Weighted clusters for the spin-1/2 Heisenberg model on the deltoidal trihexagonal lattice with centred squares, J = (1, 0.8, 0.5, 0.8, 1)

Spins 1/2 sit on the infinite deltoidal trihexagonal lattice with centred squares. Its 2D cell has twelve sites (A, B1 to B3, C1, C2, D1 to D6), and B1(−1,1) is B1 shifted by (−1,1) cells. Each cell's 36 bonds form five symmetry classes:
class 1, J₁ = 1: A–B1, A–B1(−1,1), A–B2, A–B2(0,1), A–B3, A–B3(−1,0) (making a connected net)
class 2, J₂ = 0.8: B1–C1, B1–C2, B2–C1, B2–C2(−1,0), B3–C1(0,1), B3–C2 (making a connected net)
class 3, J₃ = 0.5: B1–D1, B1–D2, B1–D3, B1–D5, B2–D1, B2–D2(−1,0), B2–D4(−1,0), B2–D6(0,−1), B3–D3(0,1), B3–D4, B3–D5, B3–D6 (spokes, making a connected net)
class 4, J₄ = 0.8: C1–D1, C1–D3, C1–D6(0,−1), C2–D2, C2–D4, C2–D5 (spokes, making three-arm stars)
class 5, J₅ = 1: A–D1, A–D2(−1,1), A–D3(−1,1), A–D4(−1,0), A–D5, A–D6 (spokes, making six-arm stars)
H = Σ J Sᵢ·Sⱼ counts each bond once, with ħ = 1. Bound the ground-state energy per site, e.

Bounds are rounded outwards (lower ones down, upper ones up), and a tiny safety margin can shift even round values. Unless stated otherwise, gaps and percentages come from the printed numbers.

Let c₁, c₂, c₃, c₄, c₅ be the means of ⟨S·S⟩ over each class. Then e = 0.5 c₁ + 0.4 c₂ + 0.5 c₃ + 0.4 c₄ + 0.5 c₅. Adding angular momenta shows 6c₁ + 6c₅ ≥ −7/2 on a twelve-arm star, c₁ + c₃ + c₅ ≥ −3/4 on a triangle (A, B2, D1) and c₂ + c₃ + c₄ ≥ −3/4 on a triangle (B2, C1, D1). Multiplying by 1/15, 0.1 and 0.4 and summing gives e ≥ −0.6084.

Any state bounds e from above. These repeat a unit along the given cell vectors, perhaps with commuting or disjoint gates on top, so that interval arithmetic can evaluate them on the infinite lattice.
optimized unit | repeated by | e ≤
twelve unentangled spins | (1,0) (0,1) | −0.3274
twelve spins with 36 commuting gates exp(−iθSᶻSᶻ), one a bond, in local axes | (1,0) (0,1) | −0.4146
one 16-site and one 8-site cluster | (1,0) (1,−2) | −0.3878
one 16-site and one 8-site cluster joined by five 4-site and one 3-site gate | (1,0) (1,−2) | −0.4171

For Anderson's cluster bound, spread one cell's total couplings, 6 for c₁, 4.8 for c₂, 6 for c₃, 4.8 for c₄ and 6 for c₅, over the matching terms in a cluster, to make an operator W. Averaged over its symmetry copies, ⟨W⟩ = 12e in the ground state, so e ≥ λ/12 for its lowest eigenvalue λ. The weights can be tuned, and other terms added with weights that cancel over equivalent places, since neither changes that average. These are six of 48 clusters tried with tuned weights, each the best trade-off of bound and simplicity in its size range, except V, picked as a weaker contrast:
I, a triangle with three of its nine neighbours: B2, C1, D1, B1, A, D4(−1,0)
II, a triangle with five of its nine neighbours: B2, C1, D1, B1, A, D6(0,−1), D3, D4(−1,0)
III, D1 with its four neighbours and six further sites: D1, C1, A, B1, B2, D5, D4(−1,0), D3, D6(0,−1), B3, B3(−1,0)
IV, D1 with its four neighbours and eight further sites: D1, C1, A, B3(0,−1), B1, B2, D2(−1,1), D3, D6(0,−1), D5, D4(−1,0), B3, B3(−1,0)
V, C1 with its six neighbours and six further sites: C1, D1, D3, D6(0,−1), B1, B2, B3(0,−1), A, A(0,−1), A(1,−1), C2, C2(−1,0), C2(0,−1)
VI, D1 with its four neighbours and nine further sites: D1, C1, A, B3(0,−1), B1, B2, D3, D6(0,−1), D5, D4(−1,0), B3, B3(−1,0), D6, D3(−1,1)

The table has certified lower bounds on e, with the number of free weights in brackets. The gap is from a row's best bound to the best trial state's energy, relative to that energy's magnitude, 0.4171.
cluster | sites | bonds by class | equal weights | tuned weights | added pair terms | added four-site terms | gap | seconds
I | 6 | 2+2+3+1+2 | −0.6561 | −0.6109 (5) | none free | −0.6108 (12) | 46% | 0.1
II | 8 | 2+2+5+3+2 | −0.5555 | −0.5358 (9) | −0.5353 (13) | −0.5341 (68) | 28% | 0.4
III | 11 | 4+2+8+3+3 | −0.5075 | −0.4898 (6) | −0.4872 (9) | −0.4840 (35) | 16% | 2
IV | 13 | 4+3+10+3+4 | −0.4934 | −0.4675 (9) | −0.4620 (18) | not run | 11% | 2
V | 13 | 6+6+6+3+3 | −0.6287 | −0.5862 (1) | −0.5788 (2) | −0.5788 (5) | 39% | 2
VI | 14 | 4+3+12+3+5 | −0.4816 | −0.4553 (10) | −0.4528 (22) | not run | 8.6% | 4
On VI, tuned weights close 41% of the gap from −0.4816 and added pair terms 3.9%. The 11 sites of III beat the 13 of V by 0.0948.

Number the sites of VI from 1 to 14. Each row's terms share its weight evenly.
for | terms | equal weight | mean in a ground state of that W | tuned weight
c₁ | 3–5, 3–6 | 3 | −0.341 | 3.14
c₁ | 3–11, 3–12 | 3 | −0.117 | 2.86
c₂ | 2–4 | 1.6 | −0.053 | 1.44
c₂ | 2–5, 2–6 | 3.2 | −0.318 | 3.36
c₃ | 1–5, 1–6 | 1 | 0.208 | 1.74
c₃ | 4–7, 4–8 | 1 | −0.410 | 0.79
c₃ | 5–7, 6–8 | 1 | 0.001 | 0.96
c₃ | 5–9, 6–10 | 1 | −0.175 | 1
c₃ | 9–11, 10–12 | 1 | −0.619 | 0.47
c₃ | 11–13, 12–14 | 1 | −0.144 | 1.04
c₄ | 1–2 | 1.6 | −0.375 | 1.71
c₄ | 2–7, 2–8 | 3.2 | −0.199 | 3.09
c₅ | 1–3 | 1.2 | −0.299 | 1.37
c₅ | 3–9, 3–10 | 2.4 | 0.024 | 2.45
c₅ | 3–13, 3–14 | 2.4 | −0.262 | 2.18
Equal weights let c₃ be −0.619 on 9–11 but 0.208 on the equivalent 1–5. Tuning gives these two terms the weights 0.24 and 0.87, and both means become −0.039 in a mixture of the tuned W's lowest states. For total Sᶻ = 2, 3, 4, 5, 6, W's lowest levels are −5.4645, −5.4645, −5.4645, −5.3510, 0.0711, and no other sector goes below the least of them. With these rounded weights, interval Cholesky factorization proves W ≥ −5.4646, so e ≥ −0.4554. The table's −0.4553 comes from a separate certificate, with the weights tuned to seven decimals.

That optimum still tells apart operators that the lattice makes equivalent. Added terms equalize the sets (a), (b) and (c) in turn, each the best of up to four tried, using five of the twelve further free weights.
set | added terms | mean just before its turn | weight
(a) | S·S on 4–5, 4–6 | 0.234 | 0.13
(a) | S·S on 5–6 | 0.240 | 0.61
(a) | S·S on 5–11, 6–12 | 0.209 | −0.74
(b) | S·S on 1–9, 1–10 | 0.209 | −0.53
(b) | S·S on 9–13, 10–14 | 0.244 | 0.53
(c) | S·S on 1–11, 1–12 | −0.005 | −0.27
(c) | S·S on 5–10, 6–9 | 0.018 | 0.14
(c) | S·S on 5–13, 6–14 | 0.017 | 0.13
The 15 earlier weights are now 3.13, 2.87, 1.41, 3.39, 2.13, 0.8, 0.91, 0.39, 0.79, 0.98, 1.8, 3, 1.43, 2.33, 2.24. With this rounding, W ≥ −5.4442, so e ≥ −0.4537, a gain of 0.0017. With unrounded weights, the three steps bring 34.5%, 48.3% and 17.2% of the gain. The table's −0.4528 comes from a separate certificate, with all 22 free weights tuned to seven decimals.

The best lower bound is the table's entry for VI with added pair terms, whose certificate isn't printed. So −0.4528 ≤ e ≤ −0.4171, which is 0.0897 to 0.1254 below the unentangled state's −0.3274.
uncertified mean | optimum of cluster VI | best trial state | difference × coefficient in e
c₁ | −0.2519 | −0.2507 | 0.0006
c₂ | −0.2451 | −0.2707 | −0.0102
c₃ | −0.0388 | 0.1667 | 0.1028
c₄ | −0.2661 | −0.3297 | −0.0254
c₅ | −0.2058 | −0.2700 | −0.0321
The last column adds up to 0.0357, which is cluster VI's gap.

Retuning cluster IV, without added terms, at other values of J₅ gives these bounds, beside some of its uncertified means:
J₅ | e ≥ | c₅
0.25 | −0.4432 | 0.15
0.5 | −0.4305 | 0.01
0.75 | −0.4421 | −0.16
1.25 | −0.5010 | −0.29
1.5 | −0.5388 | −0.31
2 | −0.6210 | −0.34
Used as a trial state at another J₅, the original ground state has energy e + (0.5 c₅)(J₅ − 1), which can't be below that row's bound. Since e ≤ −0.4171, J₅ = 2 gives c₅ ≥ (−0.6210 + 0.4171)/0.5 ≥ −0.408 and J₅ = 0.5 gives c₅ ≤ (−0.4305 + 0.4171)/(−0.25) ≤ 0.054.